29 free fermions in a polyomino of 14 squares

· · A · ·
· · B · ·
C D E F G
H I J K L
M N · · ·

A to N are unit squares. Spinless fermions fill the lowest 29 levels λₙ of the continuum −∇² in their union, which has hard walls. Bound each level and the total energy. Is Weyl's two-term formula a bound?

Bounds are rounded outwards (lower ones down, upper ones up). Gaps and percentages come from the printed numbers.

With area 14, the Li–Yau bound on the sum is 2π×29²/14 ≥ 377.4. Cutting the region into rectangles, and freeing each side that isn't entirely wall, lowers every level. A rectangle's levels are π² times the sum of (half-waves/length)² along x and y:

piece | size | hard on | levels/π²
AB | 1×2 | left, right, top | 1 + (1/4)² = 17/16; 1 + (3/4)² = 25/16; 1 + (5/4)² = 41/16; too high: 1 + (7/4)² = 65/16
CDHIMN | 2×3 | left, bottom, top | (1/4)² + (1/3)² = 25/144; (1/4)² + (2/3)² = 73/144; (3/4)² + (1/3)² = 97/144; (3/4)² + (2/3)² = 145/144; (1/4)² + 1 = 17/16; (3/4)² + 1 = 25/16; (5/4)² + (1/3)² = 241/144; (1/4)² + (4/3)² = 265/144; (5/4)² + (2/3)² = 289/144; (3/4)² + (4/3)² = 337/144; (5/4)² + 1 = 41/16; (1/4)² + (5/3)² = 409/144; too high: (7/4)² + (1/3)² = 457/144
EFGJKL | 3×2 | right, bottom | (1/6)² + (1/4)² = 13/144; (1/2)² + (1/4)² = 5/16; (1/6)² + (3/4)² = 85/144; (5/6)² + (1/4)² = 109/144; (1/2)² + (3/4)² = 13/16; (5/6)² + (3/4)² = 181/144; (7/6)² + (1/4)² = 205/144; (1/6)² + (5/4)² = 229/144; (1/2)² + (5/4)² = 29/16; (7/6)² + (3/4)² = 277/144; (5/6)² + (5/4)² = 325/144; (3/2)² + (1/4)² = 37/16; (3/2)² + (3/4)² = 45/16; (7/6)² + (5/4)² = 421/144; too high: (1/6)² + (7/4)² = 445/144

Hard partitions raise every level:

piece | size | levels/π²
AB | 1×2 | 1 + (1/2)² = 5/4; 1 + 1 = 2; 1 + (3/2)² = 13/4; too high: 2² + (1/2)² = 17/4
CDEFGHIJKL | 5×2 | (1/5)² + (1/2)² = 29/100; (2/5)² + (1/2)² = 41/100; (3/5)² + (1/2)² = 61/100; (4/5)² + (1/2)² = 89/100; (1/5)² + 1 = 26/25; (2/5)² + 1 = 29/25; 1 + (1/2)² = 5/4; (3/5)² + 1 = 34/25; (4/5)² + 1 = 41/25; (6/5)² + (1/2)² = 169/100; 1 + 1 = 2; (7/5)² + (1/2)² = 221/100; (1/5)² + (3/2)² = 229/100; (2/5)² + (3/2)² = 241/100; (6/5)² + 1 = 61/25; (3/5)² + (3/2)² = 261/100; (8/5)² + (1/2)² = 281/100; (4/5)² + (3/2)² = 289/100; (7/5)² + 1 = 74/25; 1 + (3/2)² = 13/4; (9/5)² + (1/2)² = 349/100; (8/5)² + 1 = 89/25; (6/5)² + (3/2)² = 369/100; too high: (1/5)² + 2² = 101/25
MN | 2×1 | (1/2)² + 1 = 5/4; 1 + 1 = 2; (3/2)² + 1 = 13/4; too high: (1/2)² + 2² = 17/4

Crouzeix–Raviart levels μₙ on triangles of diameter at most h give 1/λₙ ≤ 1/μₙ + (0.1893h)² (Liu). This proves λ₃₁ ≥ 35.7, which lets the Lehmann–Goerisch method turn 30 piecewise polynomial Ritz functions into lower bounds. Level by level, there are four lower bounds and two upper ones:

n | ≥ cut | ≥ enclosing 5×5 box | ≥ Liu | ≥ Lehmann | ≤ Ritz | ≤ partitioned
1 | 0.89 | 0.78 | 2.35 | 2.3702 | 2.3703 | 2.87
2 | 1.71 | 1.97 | 3.47 | 3.4832 | 3.4833 | 4.05
3 | 3.08 | 1.97 | 5.18 | 5.2003 | 5.2004 | 6.03
4 | 5.00 | 3.15 | 6.69 | 6.7171 | 6.7172 | 8.79
5 | 5.82 | 3.94 | 8.30 | 8.3584 | 8.3585 | 10.27
6 | 6.64 | 3.94 | 8.93 | 8.9992 | 8.9993 | 11.45
7 | 7.47 | 5.13 | 11.19 | 11.2622 | 11.2623 | 12.34
8 | 8.01 | 5.13 | 11.52 | 11.5876 | 11.5877 | 12.34
9 | 9.93 | 6.71 | 11.79 | 11.8585 | 11.8586 | 12.34
10 | 10.48 | 6.71 | 12.85 | 12.9223 | 12.9224 | 13.43
11 | 10.48 | 7.10 | 13.31 | 13.3962 | 13.3963 | 16.19
12 | 12.40 | 7.89 | 16.09 | 16.2032 | 16.2033 | 16.68
13 | 14.05 | 7.89 | 16.29 | 16.4149 | 16.4150 | 19.74
14 | 15.42 | 9.86 | 16.82 | 16.9440 | 16.9441 | 19.74
15 | 15.42 | 9.86 | 19.39 | 19.5787 | 19.5788 | 19.74
16 | 15.69 | 10.26 | 19.60 | 19.7392 | 19.7393 | 21.82
17 | 16.51 | 10.26 | 21.13 | 21.3477 | 21.3478 | 22.61
18 | 17.88 | 11.44 | 21.40 | 21.6152 | 21.6153 | 23.79
19 | 18.16 | 11.44 | 22.89 | 23.1144 | 23.1147 | 24.09
20 | 18.98 | 12.63 | 23.64 | 23.9162 | 23.9164 | 25.76
21 | 19.80 | 13.42 | 25.00 | 25.2896 | 25.2899 | 27.74
22 | 22.27 | 13.42 | 26.03 | 26.3025 | 26.3029 | 28.53
23 | 22.82 | 14.60 | 27.25 | 27.5989 | 27.5993 | 29.22
24 | 23.09 | 14.60 | 27.85 | 28.1681 | 28.1687 | 32.08
25 | 25.29 | 15.79 | 28.96 | 29.3372 | 29.3378 | 32.08
26 | 25.29 | 15.79 | 29.51 | 29.8368 | 29.8380 | 32.08
27 | 27.75 | 16.18 | 30.31 | 30.6834 | 30.6848 | 34.45
28 | 28.03 | 16.18 | 33.16 | 33.6287 | 33.6348 | 35.14
29 | 28.85 | 17.76 | 33.60 | 34.1219 | 34.1262 | 36.42

Below, bracketing sums the cut and partitioned columns, and the finer Liu row and the last row sum theirs. The other rows are separate runs. Rows with a polynomial degree use Lehmann–Goerisch and Ritz, on meshes that are plain or graded towards the re-entrant corners. Liu's totals are compared with the last upper bound.

method | size | total ≥ | total ≤ | gap/upper | time
bracketing | 3 and 3 pieces | 437 | 592 | 26% | –
Liu, h = 0.35 | 632 edges | 467.8 | – | 13% | 0.1 s
Liu, h = 0.088 | 10592 edges | 534.5 | – | 1.0% | 1.8 s
degree 2 | 185 functions | no bound, as Ritz value 30 is 38.01 | 567.3 | – | 10 ms
degree 3 | 445 functions | 523 | 542 | 3.5% | 40 ms
degree 3, graded | 751 functions | 526 | 542 | 3.0% | 70 ms
degree 5, graded | 3041 functions | 539.995 | 540.014 | 0.0035% | 0.3 s

With perimeter 20, Weyl's (14λ − 20√λ)/(4π) = n − 1/2 gives 2.87, 4.31, 5.64, 6.89, 8.11, 9.29, 10.5, 11.6, 12.7, 13.8, 14.9, 16.0, 17.1, 18.2, 19.3, 20.4, 21.4, 22.5, 23.5, 24.6, 25.6, 26.7, 27.7, 28.8, 29.8, 30.8, 31.8, 32.9, 33.9. It is over 0.6% too high for n = 1, 2, 3, 4, 6, 9, 10, 11, 13, 14, 16, 18, 19, 20, 21, 22, 24, 25, 26 and 27 and over 0.6% too low for n = 5, 7, 12, 15, 28 and 29, so it bounds the levels from neither side. Its total is 552.